Spin conditions in density-matrix bounds: BeAs at 2.4 Å, (5e, 7o)

The bond is stretched from 2.00 to 2.4 Å. H is the Coulomb Hamiltonian of 5 electrons in the 7 natural orbitals of a CASSCF/cc-pVDZ solution, averaged equally over ²A₂ and ⁴A₂, with 16 inner orbitals (9 a₁, 1 a₂, 3 b₁, 3 b₂) kept full. This finite model is defined by its integrals in double precision, and its lower bounds say nothing about the continuum.

Orbitals (C2v labels; main atomic weights; outer means beyond the valence shells):
1 (a₁): σ on As; As 4p 54%, As 4s 31%
2 (a₁): σ on Be; Be 2s 59%, Be 2p 30%
3 (b₁), 4 (b₂): As 4pπ
5 (a₁): partly outer σ
6 (b₁), 7 (b₂): outer As dπ

The determinant Φ with occupations |2120000⟩ and unpaired spins up lies at −2248.6921 hartree. E is H's lowest doublet eigenvalue, in millihartree (mEh) from there, and −E will be called the correlation energy. How much does each way of imposing the spin tighten the lower bound, and can the bounds order the doublet and the quartet of this H?

Energy bounds are rounded outwards (lower ones down, upper ones up). The gaps and percentages that follow come from the printed numbers.

⟨H⟩ is linear in the one- and two-electron density matrices (the moments), so its minimum under conditions that every state obeys is a lower bound, here certified in interval arithmetic. The minimizing moments are called the optimum. With annihilators a, occupations n = a†a and their total N, ⟨B†B⟩ ≥ 0 for any linear combination B of monomials aa (D), a†a† (Q) or a†a (G). For aaa (T1) or a†aa (T2), the three-electron terms cancel in ⟨B†B + BB†⟩ ≥ 0. T2′ is ⟨B†B + CC†⟩ ≥ 0, where C is of type a†aa and B adds single annihilators to it.

Full CI (116 ²A₂ functions) gives a state Ψ with the leading weights |2111000⟩ 0.973, |0111200⟩ 0.0056, |1111100⟩ 0.0038, |1101110⟩ 0.0032, |1110101⟩ 0.0032, |0111020⟩ 0.0021 and occupations 1.960, 1.000, 0.997, 0.997, 0.024, 0.011, 0.011. By symmetry Φ has no weight in it, so the correlation energy here includes a change of configuration. Ψ proves E ≤ −85.797 and is numerically exact, so a lower bound's gap to that is its own slack. The lowest quartet (⁴A₂, led by |2111000⟩ 0.973, |0111200⟩ 0.0052) is at most −93.076 and the lowest sextet (⁶A₂, led by |1111100⟩ 0.991, |1101110⟩ 0.0038) is at most 280.6.

With only ⟨X(N − 5)⟩ = 0, for X = 1 or a†a, every spin is admitted, so the quartet caps the bound at −93.076. ⟨X(S_z − 1/2)⟩ = 0 admits every S ≥ 1/2, so the quartet caps that bound at −93.076. ⟨S²⟩ = 3/4 can also be put on spin-averaged moments. One can also fix ⟨S²⟩ together with any S_z of the doublet. In the top component, S_z = 1/2, which is Ψ's and has 3 ↑ and 2 ↓ electrons, ⟨S₋S₊⟩ = 3/4 − 1/2×3/2 = 0, so ⟨XS₊⟩ = 0 as well.

Lower bounds on E, with gaps over the correlation energy (– was not run):
imposed | moments | DQG | DQG+T1 | DQG+T1+T2′ | seconds | ⟨S²⟩ at DQG
no spin | 209 | −101.06 (18%) | −98.48 (15%) | −93.40 (8.9%) | 0.1/0.3/1.3 | 3.60
S², averaged | 209 | −94.24 (9.8%) | −92.23 (7.5%) | −86.211 (0.48%) | 0.1/0.3/1.3 | 0.75
S_z = 1/2 alone | 503 | −99.46 (16%) | −97.08 (13%) | – | 0.4/0.8 | 3.46
S², S_z = 1/2, S₊ | 503 | −91.35 (6.5%) | −89.17 (3.9%) | −85.976 (0.21%) | 0.5/1.1/6.5 | 0.75

The top component closes 34% of the averaged DQG gap.

With S_z = 1/2 alone, the DQG optimum breaks ⟨XS₊⟩ = 0 for X = a†₃↓a₃↑.
term of XS₊ | Ψ | that optimum
a†₁↑a†₃↓a₃↑a₁↓ | −0.001 | 0.008
a†₂↑a†₃↓a₃↑a₂↓ | −0.329 | 0.265
n₃↓ − n₃↑n₃↓ | 0.166 | 0.335
a†₃↓a†₄↑a₄↓a₃↑ | 0.165 | 0.332
a†₃↓a†₅↑a₅↓a₃↑ | −0.001 | 0.000
a†₃↓a†₆↑a₆↓a₃↑ | 0.000 | −0.003
a†₃↓a†₇↑a₇↓a₃↑ | 0.001 | −0.001
sum | 0.001 (0 before rounding) | 0.936

Even in the top component, the DQG optimum violates T1, for example on orbitals 1 [σ on As], 2 [σ on Be] and 5 [partly outer σ]. Take B₁ = a₅↓a₂↓a₁↑ and B₂ = a₅↓a₂↑a₁↓ (braces are anticommutators).
rounded mean of | Ψ | DQG
{B₁†, B₁} = n₁↑n₂↓n₅↓ + (1−n₁↑)(1−n₂↓)(1−n₅↓) = 1 − n₁↑ − n₂↓ − n₅↓ + n₁↑n₂↓ + n₁↑n₅↓ + n₂↓n₅↓ | 0.0064 | 0.0177
{B₂†, B₂} = n₁↓n₂↑n₅↓ + (1−n₁↓)(1−n₂↑)(1−n₅↓) | 0.0075 | 0.0030
{B₁†, B₂} = [n₅↓ + (1−n₅↓)]a†₁↑a†₂↓a₂↑a₁↓ = a†₁↑a†₂↓a₂↑a₁↓ | −0.0008 | −0.0116
In the last column the cross term's size exceeds the Cauchy–Schwarz limit √(0.0177×0.0030) = 0.0073. For B = B₁ + 2B₂, ⟨B†B + BB†⟩ = 0.0177 + 4×0.0030 − 4×0.0116 = −0.0167, against 0.0332 in Ψ. Alone, this 2×2 block gives E ≥ −91.32, closing 0.5% of the gap.

There too, the DQG optimum violates T2, for example on orbitals 1 [σ on As] and 2 [σ on Be]. Take B₁ = n₁↑a₂↓, B₂ = n₁↓a₂↓ and B₃ = a†₁↑a₂↑a₁↓.
rounded mean of | Ψ | DQG
{B₁†, B₁} = n₁↑n₂↓ + n₁↑(1−n₂↓) = n₁↑ | 0.980 | 0.975
{B₂†, B₂} = n₁↓n₂↓ + n₁↓(1−n₂↓) | 0.980 | 0.974
{B₃†, B₃} = (1−n₁↑)n₁↓n₂↑ + n₁↑(1−n₁↓)(1−n₂↑) | 0.007 | 0.011
{B₁†, B₂} = n₁↑n₁↓n₂↓ + n₁↑n₁↓(1−n₂↓) = n₁↑n₁↓ | 0.974 | 0.971
{B₁†, B₃} = −a†₁↑a†₂↓a₁↑a†₁↑a₂↑a₁↓ = −a†₁↑a†₂↓a₂↑a₁↓ | 0.001 | 0.012
{B₂†, B₃} = −a†₁↑a₂↑a₁↓a†₁↓a†₂↓a₁↓ = a†₁↑a†₂↓a₂↑a₁↓ | −0.001 | −0.012
For B = B₁ − B₂ − B₃, the last column gives ⟨B†B + BB†⟩ = 0.975 + 0.974 + 0.011 − 2×0.971 − 2×0.012 − 2×0.012 = −0.030, against 0.015 in Ψ. Alone, this 3×3 block gives E ≥ −91.19, closing 2.9% of the gap.

With averaged moments, the DQG optimum violates T1, for example on orbitals 1 [σ on As], 2 [σ on Be] and 5 [partly outer σ]. For B = a₅↑a₂↑a₁↑, {B†, B} = n₁↑n₂↑n₅↑ + (1−n₁↑)(1−n₂↑)(1−n₅↑) = 1 − n₁↑ − n₂↑ − n₅↑ + n₁↑n₂↑ + n₁↑n₅↑ + n₂↑n₅↑ has the mean 0.004 in the averaged Ψ, but −0.003 in that optimum.

The quartet is bounded with averaged moments and ⟨S²⟩ = 15/4. With the top component's bounds and the two trial energies, that encloses its height above the doublet.
conditions | quartet ≥ | at least | at most
DQG | −100.32 | −100.32 − (−85.797) = −14.523 | −93.076 − (−91.35) = −1.726
DQG+T1 | −97.55 | −97.55 − (−85.797) = −11.753 | −93.076 − (−89.17) = −3.906
DQG+T1+T2′ | −93.385 | −93.385 − (−85.797) = −7.588 | −93.076 − (−85.976) = −7.100
DQG proves that the quartet is the lower of the two in these orbitals, and the last rung pins the splitting to a width of 0.488, or 6.7% of the trial energies' difference.